Sums of squares for a spin-½ chain of period two with XXZ, ZZZ, XX and XZ terms

Each cell n ∈ ℤ has two spins ½, with Pauli matrices (Xₙ, Yₙ, Zₙ) and (X′ₙ, Y′ₙ, Z′ₙ), and

H = Σₙ [X′ₙXₙ₊₁Z′ₙ₊₁ + 0.5 ZₙZ′ₙZₙ₊₁ + 0.75 X′ₙXₙ₊₁ − 0.25 X′ₙZₙ₊₁ + XₙX′ₙ].

Bound the ground-state energy per cell, e, by writing H as a constant plus squares.

Bounds are rounded outwards (lower ones down, upper ones up). Gaps come from the printed numbers, unless stated otherwise.

Term by term, e ≥ −3.5. Anticommuting terms do better: (0.75X′₁X₂ + 0.5Z₂Z′₂Z₃)² = 0.8125 and (X′₁X₂Z′₂ − 0.25X′₁Z₂ + X₂X′₂)² = 2.0625, so e ≥ −√0.8125 − √2.0625 ≥ −2.338.

A square A†A has a nonnegative mean, and a Pauli string's lies in [−1, 1]. Write ≃ for equality once summed over translates.
A = 12 + 6X₂X′₂ + 5X′₂X₃ − X′₂Z₃ + 6X′₁X₂Z′₂ has A†A = 242 + 144X₂X′₂ + 120X′₂X₃ − 24X′₂Z₃ + 60X₂X₃ − 12X₂Z₃ + 144X′₁X₂Z′₂ ≃ 242 + 144X₁X′₁ + 120X′₁X₂ − 24X′₁Z₂ + 60X₁X₂ − 12X₁Z₂ + 144X′₁X₂Z′₂.
B = 6 + 2iY₂Z′₂ + 7iX′₁Y′₂ + 9X′₁X₂Z′₂ + 2Z₂Z′₂Z₃ has B†B = 174 − 36X′₁Z₂ + 126X₂X′₂ + 8X₂Z₃ + 108X′₁X₂Z′₂ + 24Z₂Z′₂Z₃ + 28X′₁Z₂X′₂Z₃ ≃ 174 + 126X₁X′₁ − 36X′₁Z₂ + 8X₁Z₂ + 24Z₁Z′₁Z₂ + 108X′₁X₂Z′₂ + 28X′₁Z₂X′₂Z₃.
C = 12 + 6X′₁X₂ − 3iX₂Y′₂ − 4X₁X₂ − 4iX′₁Y′₂ + 8Z₂Z′₂Z₃ has C†C = 285 − 48X₁X′₁ + 168X′₁X₂ − 96X₁X₂ + 192Z₂Z′₂Z₃ − 64X′₁Z₂X′₂Z₃ ≃ 285 − 48X₁X′₁ + 168X′₁X₂ − 96X₁X₂ + 192Z₁Z′₁Z₂ − 64X′₁Z₂X′₂Z₃.
The summand of H is then ≃ 0.00343 A†A + 0.00469 B†B + 0.00202 C†C − 2.22182 + 0.0121 X₁X′₁ − 0.00096 X′₁X₂ + 0.00116 X′₁Z₂ − 0.01188 X₁X₂ + 0.00364 X₁Z₂ − 0.0004 Z₁Z′₁Z₂ − 0.00044 X′₁X₂Z′₂ − 0.00204 X′₁Z₂X′₂Z₃, so e ≥ −2.25444, after subtracting the sizes of the leftover strings.

Matrix-product states of bond dimension χ give e ≤ −2.054 (χ = 2) and −2.080 (χ = 4 to 32). From its unrounded means, the best has ⟨A†A⟩ = 9.4, ⟨B†B⟩ = 11.8 and ⟨C†C⟩ = 36. With their weights these contribute 0.032 + 0.055 + 0.073 = 0.160 to its excess of about 0.174 over −2.25444, and the leftover strings the rest. The best product state found has −1.9817, which puts the correlation energy at about 0.0983. Gaps to −2.080 below are fractions of that.

A semidefinite program finds the best squares built from all strings, of limited length, in a window of sites (ordered 1, 1′, 2, …), with leftover terms of H bounded by their size:

most factors | most sites spanned | window | strings | e ≥ | gap | time
1 | 1 | 4 | 13 | −3.291 | 12× | 0.01 s
1 | 1 | 12 | 37 | −3.291 | 12× | 0.02 s
2 | 2 | 4 | 40 | −2.328 | 252% | 0.02 s
2 | 2 | 10 | 112 | −2.214 | 136% | 0.1 s
2 | 3 | 6 | 100 | −2.150 | 71% | 0.08 s
3 | 3 | 4 | 112 | −2.269 | 192% | 0.07 s
3 | 3 | 6 | 208 | −2.115 | 36% | 0.6 s
2 | 3 | 10 | 184 | −2.133 | 54% | 0.8 s
3 | 3 | 8 | 304 | −2.109 | 30% | 8 s
3 | 4 | 6 | 397 | −2.110 | 31% | 3 s

So −2.109 ≤ e ≤ −2.080. The lower bound comes from the row (3, 3, 8), by a separate certificate that is not printed. The row (2, 3, 6) falls from −2.150 to −2.159 when the squares may not use Z′ₙ anywhere, −2.158 without X′ₙXₙ₊₁, −2.157 without X′ₙY′ₙ₊₁, −2.156 without XₙX′ₙ, −2.156 without X′ₙX′ₙ₊₁, −2.154 without Zₙ and −2.152 without X′ₙ. Dropping XₙZ′ₙ alone widens its unrounded gap by under 2%. Other strings, which it uses no more than these, were not tested.

uncertified mean | best row's optimum | trial state
X′ₙXₙ₊₁Z′ₙ₊₁ | −0.449 | −0.418
ZₙZ′ₙZₙ₊₁ | −0.381 | −0.306
X′ₙXₙ₊₁ | −0.817 | −0.842
X′ₙZₙ₊₁ | 0.108 | 0.112
XₙX′ₙ | −0.829 | −0.850
XₙXₙ₊₁ | 0.846 | 0.877
XₙZₙ₊₁ | −0.085 | −0.092
X′ₙZₙ₊₁X′ₙ₊₁Zₙ₊₂ | 0.095 | 0.078